The order of the levels of the attractive Hellmann potential

In the continuum in three dimensions, H = −½∇² + V(r) in atomic units, with V(r) = −(1 + e^(−r))/r. A level's label starts with its number of radial nodes plus ℓ + 1. In what order do the lowest levels come, and how short a proof does each step have?

Bounds are rounded outwards (lower ones down, upper ones up), and each staircase's heights away from the curve that it bounds, sometimes with an extra margin. Gaps between levels come from the printed numbers.

At a fixed energy ε, w = √r times the radial function obeys w″ = Qw in the variable ln r, with Q = (ℓ + ½)² + 2r²(V − ε). By Sturm's theorem its zeros count the sector's levels below ε, and raising Q can only remove zeros. So a staircase above Q can prove that one level is below ε, and a staircase below Q that the next is above. The table lists consecutive levels from a validated integration, with the running number of states, not counting spin. It then gives the gap to the next level, between the middles of their intervals and relative to the lower one's binding energy, a separating ε, and the fewest steps found for the two staircases, with at most 60 each and round radii.

level | E between | states | gap | ε | steps
1s | −1.288 and −1.287 | 1 | 86% | −0.5 | 5 + 4
2s | −0.1834 and −0.1833 | 2 | 19% | −0.159 | 26 + 19
2p | −0.1484 and −0.1483 | 5 | 53% | −0.11 | 7 + 7
3s | −0.07038 and −0.07037 | 6 | 12% | −0.066 | 56 + 27
3p | −0.06170 and −0.06169 | 9 | 9.1% | −0.058 | 35 + 21
3d | −0.05606 and −0.05605 | 14 | 34% | −0.05 | 10 + 11
4s | −0.03715 and −0.03714 | 15 | 9.2% | – | none found
4p | −0.03375 and −0.03374 | 18 | 6.6% | – | none found
4d | −0.03152 and −0.03151 | 23 | – | – | –

Three of these pairs of staircases are written out below. On a step of height ±k², let a be k times its length in ln r. Then y = w′/w becomes k(y + k tanh a)/(k + y tanh a) for +k², and k(y − k tan a)/(k + y tan a) for −k². A finite first step starts w at y = k, and the last step adds a zero if it's entered with y < −k. A wall is an infinitely high step, which starts w at zero or ends the count. Each row gives the radius where a step ends, its height (proved in interval arithmetic), a, the new y and the zeros so far. The proof itself uses unrounded a and y.

For 1s < −0.5, Q = 0.25 − 2r + r² − 2r e^(−r), and a staircase above Q must give at least one zero:
r | height | a | y | zeros
0.185 | 0.26 | – | 0.5099 | 0
0.42 | −0.39 | 0.5120 | 0.1089 | 0
1.65 | −0.96 | 1.341 | −2.762 | 0
3.4 | 4.79 | 1.582 | 4.700 | 1
∞ | wall | – | – | 1

For 2s > −0.5, Q = 0.25 − 2r + r² − 2r e^(−r), and a staircase below Q must give at most one zero:
r | height | a | y | zeros
0.054 | 0.04 | – | 0.2000 | 0
0.21 | −0.47 | 0.9311 | −0.5182 | 0
2.7 | −1.49 | 3.117 | −0.4837 | 1
∞ | 1.77 | – | k ≈ 1.330 | 1

For 2p < −0.11, Q = 2.25 − 2r + 0.22r² − 2r e^(−r), and a staircase above Q must give at least one zero:
r | height | a | y | zeros
0.83 | 2.26 | – | 1.503 | 0
1.6 | 0.02 | 0.09282 | 0.7644 | 0
2.6 | −1.03 | 0.4927 | 0.1563 | 0
6 | −1.84 | 1.134 | −2.207 | 0
8.2 | 0.64 | 0.2499 | −6.193 | 0
13.5 | 15.35 | 1.953 | 4.687 | 1
∞ | wall | – | – | 1

For 3s > −0.11, Q = 0.25 − 2r + 0.22r² − 2r e^(−r), and a staircase below Q must give at most two zeros:
r | height | a | y | zeros
0.054 | 0.04 | – | 0.2000 | 0
0.16 | −0.34 | 0.6334 | −0.1822 | 0
0.38 | −1 | 0.8650 | −1.724 | 0
1.7 | −3.14 | 2.655 | −0.5192 | 1
8 | −4.4 | 3.249 | −0.7654 | 2
11 | −1.68 | 0.4128 | −1.798 | 2
∞ | 4.86 | – | k ≈ 2.205 | 2

For 3d < −0.05, Q = 6.25 − 2r + 0.1r² − 2r e^(−r), and a staircase above Q must give at least one zero:
r | height | a | y | zeros
2.3 | 6.26 | – | 2.502 | 0
3.7 | 1.72 | 0.6235 | 1.570 | 0
4.9 | 0.04 | 0.05618 | 1.098 | 0
6.2 | −1.22 | 0.2599 | 0.6359 | 0
7.5 | −2.33 | 0.2906 | 0.1596 | 0
12.5 | −3.12 | 0.9023 | −1.864 | 0
15 | −1.24 | 0.2030 | −3.193 | 0
19 | 4.36 | 0.4936 | −7.436 | 0
29 | 32.36 | 2.405 | 6.429 | 1
∞ | wall | – | – | 1

For 4s > −0.05, Q = 0.25 − 2r + 0.1r² − 2r e^(−r), and a staircase below Q must give at most three zeros:
r | height | a | y | zeros
0.046 | 0.07 | – | 0.2646 | 0
0.125 | −0.22 | 0.4689 | 0.02098 | 0
0.255 | −0.65 | 0.5748 | −0.4930 | 0
0.49 | −1.31 | 0.7476 | −2.587 | 0
1.7 | −3.49 | 2.324 | −0.2399 | 1
2.6 | −4.67 | 0.9182 | −3.588 | 1
5.9 | −8.11 | 2.334 | −0.2626 | 2
16 | −9.76 | 3.117 | −0.1845 | 3
19.5 | −6.16 | 0.4910 | −1.574 | 3
24 | −0.73 | 0.1774 | −2.579 | 3
∞ | 9.84 | – | k ≈ 3.137 | 3